The sixth light-hole miniband of a GaAs/AlGaAs superlattice with ten layers in 44.2 nm

At zero in-plane momentum, a light hole's envelope u(z) has H = −(d/dz) p (d/dz) + V, with p = (38.1/m) meV nm² for a relative mass m. These model layers repeat without end:

layer | material | d (nm) | V (meV) | m
1 | Al0.4Ga0.6As | 2.5 | 200 | 0.13
2 | GaAs | 6 | 0 | 0.09
3 | Al0.4Ga0.6As | 2 | 200 | 0.13
4 | GaAs | 6 | 0 | 0.09
5 | Al0.4Ga0.6As | 1.2 | 200 | 0.13
6 | GaAs | 6 | 0 | 0.09
7 | Al0.4Ga0.6As | 1.5 | 200 | 0.13
8 | GaAs | 8 | 0 | 0.09
9 | Al0.4Ga0.6As | 3 | 200 | 0.13
10 | GaAs | 8 | 0 | 0.09

Enclose miniband 6 for all Bloch vectors, in meV.

All bounds are rounded outwards (lower ones down, upper ones up). Widths, gaps and percentages come from the printed bounds.

A free (Neumann) cut lets u jump, so it can only lower the levels. A hard (Dirichlet) one forces u = 0, and can only raise them. Neither leaves any dependence on the Bloch vector. Cutting all ten interfaces leaves boxes with levels V + p(jπ/d)², from j = 0 if free and j = 1 if hard. Here p ≈ 293.08, 423.3, 293.08, 423.3, 293.08, 423.3, 293.08, 423.3, 293.08, 423.3 and pπ²/d² ≈ 462.8, 116.1, 723.1, 116.1, 2009, 116.1, 1286, 65.28, 321.4, 65.28. Rounded outwards, the free levels start 0, 0, 0, 0, 0, 65, 65 and the hard ones 66, 66, 117, 117, 117, 262, 262.

Cutting through the middles of layers 1, 3, 5, 7 and 9 leaves five wells.

between layers | lowest free levels ≥ | lowest hard levels ≤
1 and 3 | 36.2, 149.0 | 57.8, 235.7
3 and 5 | 30.2, 143.1 | 65.9, 267.8
5 and 7 | 28.0, 140.5 | 69.7, 282.3
7 and 9 | 24.6, 103.8, 237.8 | 38.5, 155.4
9 and 1 | 27.4, 108.6 | 35.8, 144.8, 329.2

Sorted, these put miniband 6 in [103.8, 144.8] and miniband 7 above 108.6, which doesn't separate them.

Each level is certified by a count. A layer's solution with end values u and w gives ⟨H − E⟩ = a(u² + w²) − 2buw, where q = √(|E − V|/p), a = pq cot qd and b = pq/sin qd (hyperbolic if E < V). Adding these forms gives an exact Schur complement, a cyclic matrix in which neighbouring interfaces couple by −b (the last by +b if u is antiperiodic). So the levels below E number Σ ⌊qd/π⌋, over layers with E > V, plus that matrix's negative pivots (Wittrick–Williams).

By Floquet theory the bottom of miniband 6 is the sixth antiperiodic level. At E = 115.7, with p and q unrounded in the later columns:

layer | E − V | q | qd | a | b
1 | −84.3 | 0.5363 | 1.341 | 180.284 | 88.294
2 | 115.7 | 0.5228 | 3.137 | −45482.767 | 45483.305
3 | −84.3 | 0.5363 | 1.073 | 198.851 | 121.801
4 | 115.7 | 0.5228 | 3.137 | −45482.767 | 45483.305
5 | −84.3 | 0.5363 | 0.644 | 277.055 | 228.151
6 | 115.7 | 0.5228 | 3.137 | −45482.767 | 45483.305
7 | −84.3 | 0.5363 | 0.804 | 235.821 | 175.799
8 | 115.7 | 0.5228 | 4.182 | 129.697 | −256.517
9 | −84.3 | 0.5363 | 1.609 | 170.294 | 65.527
10 | 115.7 | 0.5228 | 4.182 | 129.697 | −256.517

From the interface before layer 1, the diagonal is 309.981, −45302.483, −45283.916, −45283.916, −45205.712, −45205.712, −45246.946, 365.518, 299.991, 299.991 and the corner entry −256.517. These rounded entries have pivots 310, −45328, 356, −45326, 436, −45325, 395, 287, 71.0, 0.090, of the same signs as the exact ones, so the count is 2 + 3 = 5 and the bottom is above 115.7.

The top of miniband 6 is the sixth periodic level. At E = 117.1:

layer | E − V | q | qd | a | b
1 | −82.9 | 0.5318 | 1.330 | 179.34 | 88.69
2 | 117.1 | 0.5259 | 3.156 | 15840.52 | −15842.08
3 | −82.9 | 0.5318 | 1.064 | 198.04 | 122.16
4 | 117.1 | 0.5259 | 3.156 | 15840.52 | −15842.08
5 | −82.9 | 0.5318 | 0.638 | 276.52 | 228.41
6 | 117.1 | 0.5259 | 3.156 | 15840.52 | −15842.08
7 | −82.9 | 0.5318 | 0.798 | 235.18 | 176.10
8 | 117.1 | 0.5259 | 4.208 | 123.04 | −254.38
9 | −82.9 | 0.5318 | 1.596 | 169.24 | 65.93
10 | 117.1 | 0.5259 | 4.208 | 123.04 | −254.38

From the interface before layer 1, the diagonal is 302.38, 16019.86, 16038.56, 16038.56, 16117.04, 16117.04, 16075.70, 358.22, 292.28, 292.28 and the corner entry 254.38. These rounded entries have pivots 302, 15994, 347, 15996, 427, 15995, 385, 278, 59.2, −1.3, of the same signs as the exact ones, so the count is 5 + 1 = 6 and the top is below 117.1.

Bisecting on the same count gives the levels for each choice of cut:

cut at | bottom ≥ | top ≤ | excess over the last row's width | time
every interface | 65 | 262 | 1.5×10⁴% | –
every barrier | 103.8 | 144.8 | 2983% | 1.3 s
middle of layer 1 only | 111.56 | 119.43 | 492% | 0.2 s on average
middle of layer 2 only | 61.4 | 128.1 | 4915% | –
middle of layer 3 only | 115.70 | 117.03 | none to these digits | –
middle of layer 4 only | 62.5 | 128.2 | 4840% | –
middle of layer 5 only | 114.59 | 117.97 | 154% | –
middle of layer 6 only | 64.2 | 127.3 | 4644% | –
middle of layer 7 only | 107.6 | 120.9 | 900% | –
middle of layer 8 only | 61.2 | 121.4 | 4426% | –
middle of layer 9 only | 115.7 | 128.3 | 847% | –
middle of layer 10 only | 59.6 | 122.3 | 4614% | –
no cut | 115.70 | 117.03 | – | 0.2 s

The free cut in layer 7 loses about 8.1 at the bottom. Adding γu² just after it and subtracting γu² just before it changes nothing in the uncut crystal, but makes the bound 113.25 at γ = 72, 115.68 at γ = 140 and 86.59 at γ = 290 meV nm. These γ are chosen from the uncut crystal's edge state, as about half, once and twice its p(du/dz)/u ≈ 144 there.

With no cut, the bottom is also at most 115.71 and the top at least 117.02, so the width lies in [1.31, 1.33]. Miniband 5 ends in [59.54, 59.55], so the gap below lies in [56.15, 56.17]. Miniband 7 starts in [128.41, 128.42], so the gap above lies in [11.38, 11.40].